Weighted cluster bounds for the ionic Hubbard model on a chain with triangles, pentagons and three sites per cell at n = 7/9

Spin-½ electrons move on an infinite one-dimensional lattice with sites A, B and C in each cell. Each cell's bonds, with the far end's cell offset in brackets, are of five types:
  α: A–B
  β: B–C
  γ: A–C(1)
  δ: B–C(1)
  ζ: C–A(1)
Coordination numbers are 3 for A and B, and 4 for C.

  H = −Σ_bonds t T_ij + Σ_sites [U d_i + ε n_i],

with T_ij = Σ_σ (c†_iσ c_jσ + h.c.), n_i = n_i↑ + n_i↓ and d_i = n_i↑ n_i↓. Here t = 1 and U = 5; ε = 0.5 on A; ε = −0.5 on B and C. There are n = 7/9 electrons per site, or 7/3 per cell, and e is the ground-state energy per site. How well do clusters of 2 to 7 sites, and stars, bound e from below?

Bounds are rounded outwards (lower ones down, upper ones up), and levels are rounded down unless marked “about”. Unless stated otherwise, gaps and percentages come from the printed numbers.

Single bonds. Sharing each site's terms equally among its bonds writes H − μ Σ n_i, with μ = −1.4, as a sum of two-site operators h.
  α, 1 per cell (1 = A, 2 = B): h = −T_12 + (5/3)(d_1 + d_2) + (19/30) n_1 + 0.3 n_2. With N = 0 to 4 electrons the lowest levels are 0, 7/15 − (1/6)√37 ≥ −0.5472, −0.4115, 46/15 − (1/6)√37 ≥ 2.0528 and 5.2.
  β, 1 per cell (1 = B, 2 = C): h = −T_12 + (5/3) d_1 + 1.25 d_2 + 0.3 n_1 + 0.225 n_2. The levels are 0, −0.7383, −0.8839, 1.2160 and 119/30.
  γ, 1 per cell (1 = A, 2 = C): h = −T_12 + (5/3) d_1 + 1.25 d_2 + (19/30) n_1 + 0.225 n_2. The levels are 0, −0.5915, −0.5853, 1.6640 and 139/30.
  δ, 1 per cell (1 = B, 2 = C): the same h as β.
  ζ, 1 per cell (1 = C, 2 = A): h = −T_12 + 1.25 d_1 + (5/3) d_2 + 0.225 n_1 + (19/30) n_2. The levels are 0, −0.5915, −0.5853, 1.6640 and 139/30.
A cell has ⟨Σ n_i⟩ = 7/3, so e ≥ [−0.5472 − 0.8839 − 0.5915 − 0.8839 − 0.5915 − 1.4 × 7/3]/3 ≥ −2.2549.

Stars. Give each site its own terms, with μ = 1, and half of each of its bonds. Its neighbours then enter through a single orbital 2, with hopping ½√(Σt²).
  A: Σt² = 3 × 1², so h = −√0.75 T_12 + 5 d_1 − 0.5 n_1, with lowest levels 0, −0.25 − 0.25√13 ≥ −1.1514, −1.6655, 1.75 − 0.25√93 ≥ −0.6610 and 4 for N = 0 to 4.
  B: Σt² = 3 × 1², so h = −√0.75 T_12 + 5 d_1 − 1.5 n_1, with lowest levels 0, −0.75 − 0.25√21 ≥ −1.8957, −√6 ≥ −2.4495, 0.25 − 0.25√61 ≥ −1.7026 and 2 for N = 0 to 4.
  C: Σt² = 4 × 1², so h = −T_12 + 5 d_1 − 1.5 n_1, with lowest levels 0, −2, −2.6754, 0.25 − 0.25√65 ≥ −1.7656 and 2 for N = 0 to 4.
So e ≥ [−1.6655 − 2.4495 − 2.6754 + 1 × 7/3]/3 ≥ −1.4857.

Upper bounds come from trial states. Uncorrelated sites, filled at random so as to minimize just the on-site terms, have energy −5/18. A Hartree–Fock state in a tripled cell (local spins up to 0.35, a net spin of 0.04 per site, densities that differ by up to 0.21 on equivalent sites) gives e ≤ −1.0185. Matrix-product states of bond dimension 16, 40 and 100 give e ≤ −1.1524, −1.1880 and −1.1971. A gap is the distance from a lower bound to −1.1971, relative to the energy −5/18 + 1.1971 ≈ 0.9193 gained over the uncorrelated sites.

Anderson's clusters. Averaging a ground state over the lattice's symmetries keeps its energy and gives equivalent terms equal means. So if a cluster operator h has the same total coefficient, for each type of term, as one cell of H − μ Σ n_i, then 3e − (7/3)μ = ⟨h⟩, which is at least the lowest level λ of h over all sectors of particle number and Sᶻ. Each bound has its own best μ, and a cluster's means refer to a mixture of the lowest states of h with the right density. Several clusters (I, II, …) may share h, and then their λ add. In equal sharing, each of them counts once for every symmetric copy that it has per cell. The table gives the lower bound on e when each total is shared equally, and when the shares are optimized. Sites are named by position, so B1 is site B of cell 1.
row | sites | shape | bonds | largest sector | equal weights | optimized | gap | seconds
(a) | A0 B0 C1; B0 C0 A1 | triangle; path | 1α 1γ 1δ; 1β 1ζ | 9 | −1.8786 | −1.7623 | 61% | 0.2
(b) | A0 B0 C0 C1; C0 A1 B1 C2 | triangle, one dangling site; triangle, one dangling site | 1α 1β 1γ 1δ; 1α 1γ 1δ 1ζ | 36 | −1.6552 | −1.5272 | 36% | 0.3
(c) | A0 B0 C0 A1 C1 | triangle, two dangling sites | 1α 1β 1γ 1δ 1ζ | 100 | −1.7025 | −1.6585 | 50% | 0.2
(d) | C0 A1 B1 C1 C2 | triangle, two dangling sites | 1α 1β 1γ 1δ 1ζ | 100 | −1.5373 | −1.5005 | 33% | 0.2
(e) | A0 B0 C0 A1 B1 C1 | triangle, 5-ring | 2α 2β 1γ 1δ 1ζ | 400 | −1.5762 | −1.5114 | 34% | 0.5
(f) | A0 B0 C0 B1 C1 A2 | triangle, three dangling sites | 1α 2β 1γ 1δ 1ζ | 400 | −1.5436 | −1.4149 | 24% | 0.5
(g) | A0 B0 C0 A1 B1 C1 C2 | two triangles, 5-ring | 2α 2β 2γ 2δ 1ζ | 1225 | −1.4654 | −1.3750 | 19% | 2
With equal weights (c), (e) and (f) each lose to some smaller cluster. Optimized, (f) with 6 sites beats every equal-weight row. At equal size, optimized (f) beats (e) despite having fewer bonds.

Number the sites as listed, from 1. Row (a) has bonds α 12, γ 13, δ 23 in I and β 12, ζ 23 in II. Its optimized weights, at μ = 1.99, round to
  h on I = −T_12 − T_13 − T_23 + 3.23 d_1 + 3.22 d_2 + 2.17 d_3 − 1.28 n_1 − 1.85 n_2 − 1.74 n_3.
  h on II = −T_12 − T_23 + 1.77 d_3 + 1.78 d_1 + 2.83 d_2 − 0.21 n_3 − 0.64 n_1 − 0.75 n_2.
With 0, 1, 2, … electrons the lowest levels are about 0.00, −3.64, −6.583, −6.588, −5.75, −3.85, −1.12 on I; 0.00, −2.02, −3.345, −3.345, −2.37, −0.005, 3.18 on II. The proved minima give e ≥ [−6.5882 − 3.3455 + 1.99 × 7/3]/3 ≥ −1.7635. A separate certificate, not shown, has less rounded coefficients, and its own minima over all particle numbers give −1.7623.

Row (d) has bonds α 23, β 34, γ 25, δ 35, ζ 12. Its optimized weights, at μ = 0.9, round to
  h = −T_23 − T_34 − T_25 − T_35 − T_12 + 5 d_2 + 5 d_3 + 1.04 d_1 + 0.93 d_4 + 3.03 d_5 − 0.4 n_2 − 1.4 n_3 − 0.06 n_1 + 0.06 n_4 − 1.4 n_5.
The levels are about 0.00, −3.32, −5.81, −6.37, −6.601, −6.46, −5.66, −3.61, −1.08, 3.12, 8.60. The proved minimum gives e ≥ [−6.6015 + 0.9 × 7/3]/3 = −1.5005.

Row (f) has bonds α 12, β 23 45, γ 15, δ 25, ζ 56. Its optimized weights, at μ = 0.94, round to
  h = −T_12 − 0.4 T_23 − 0.6 T_45 − T_15 − T_25 − T_56 + 3.6 d_1 + 1.4 d_6 + 4.59 d_2 + 0.41 d_4 + 0.19 d_3 + 4.81 d_5 − 0.37 n_1 − 0.07 n_6 − 1.31 n_2 − 0.13 n_4 − 0.05 n_3 − 1.39 n_5.
The levels are about 0.00, −3.29, −5.67, −6.13, −6.442, −6.436, −6.30, −6.08, −5.52, −3.49, −0.56, 3.71, 8.36. The proved minimum gives e ≥ [−6.4420 + 0.94 × 7/3]/3 ≥ −1.4163. A separate certificate with less rounded coefficients gives −1.4149.

Row (g) has bonds α 12 45, β 23 56, γ 16 47, δ 26 57, ζ 34. In its certificate, at μ = 0.94, h is the sum over rows of the coefficient times the average of the operators.
operators | equal share | mean at equal shares (uncertified) | optimized coefficient, rounded
T_ij on α bonds, total −1:
  T_12 | 1/2 | 1.04 | −0.24
  T_45 | 1/2 | 0.61 | −0.76
T_ij on β bonds, total −1:
  T_23 | 1/2 | 0.73 | −0.39
  T_56 | 1/2 | 0.64 | −0.61
T_ij on γ bonds, total −1:
  T_16 | 1/2 | 1.17 | −0.27
  T_47 | 1/2 | 0.83 | −0.73
T_ij on δ bonds, total −1:
  T_26 | 1/2 | 1.04 | −0.64
  T_57 | 1/2 | 1.26 | −0.36
d_i on A, total 5:
  d_1 | 1/2 | 0.02 | 0.54
  d_4 | 1/2 | 0.07 | 4.46
d_i on B, total 5:
  d_2 | 1/2 | 0.07 | 2.39
  d_5 | 1/2 | 0.06 | 2.61
d_i on C, total 5:
  d_3 | 1/3 | 0.17 | 1.5
  d_6 | 1/3 | 0.10 | 2.16
  d_7 | 1/3 | 0.07 | 1.34
n_i on A, total −0.44:
  n_1 | 1/2 | 0.57 | −0.21
  n_4 | 1/2 | 0.73 | −0.23
n_i on B, total −1.44:
  n_2 | 1/2 | 0.79 | −0.6
  n_5 | 1/2 | 0.82 | −0.84
n_i on C, total −1.44:
  n_3 | 1/3 | 1.00 | −0.15
  n_6 | 1/3 | 0.84 | −0.67
  n_7 | 1/3 | 0.82 | −0.62
The terms that leave no choice add −T_34.
The levels are about 0.00, −2.16, −3.98, −5.10, −5.92, −6.318, −6.318, −6.20, −5.80, −4.99, −3.76, −1.73, 0.76, 3.54, 8.36. The proved minimum gives e ≥ [−6.3183 + 0.94 × 7/3]/3 ≥ −1.3750. Equal weights let ⟨T_12⟩ exceed ⟨T_45⟩ by 0.43, and the optimum brings both to about 0.74.

Reweighting (g) gains 0.0904, or 34% of its gap at equal weights. By the unrounded bounds of separate runs, reweighting only T_ij gives 50% of that gain, only d_i gives 22% and only n_i gives 19%. Reweighting all but T_ij gives 27%, all but d_i gives 78% and all but n_i gives 94%.

The gap 0.1779 of (g) splits among the terms of H by the difference of their uncertified means:
term | coefficient per site | mean in the bound | in the best trial state | part of the gap
T_ij on α bonds | −1/3 | 0.736 | 0.925 | −0.063
T_ij on β bonds | −1/3 | 0.741 | 0.668 | 0.024
T_ij on γ bonds | −1/3 | 1.026 | 0.980 | 0.015
T_ij on δ bonds | −1/3 | 1.077 | 0.859 | 0.073
T_ij on ζ bonds | −1/3 | 1.009 | 0.580 | 0.143
d_i on A | 5/3 | 0.042 | 0.034 | −0.013
d_i on B | 5/3 | 0.065 | 0.071 | 0.010
d_i on C | 5/3 | 0.089 | 0.086 | −0.005
n_i on A | 1/6 | 0.652 | 0.635 | −0.003
n_i on B | −1/6 | 0.825 | 0.853 | −0.005
n_i on C | −1/6 | 0.857 | 0.846 | 0.002

Result: −1.3750 ≤ e ≤ −1.1971, a gap of 19%. The lower bound comes from row (g), as worked above. The best mean-field energy found, −1.0185, is too high by 0.1786 to 0.3565.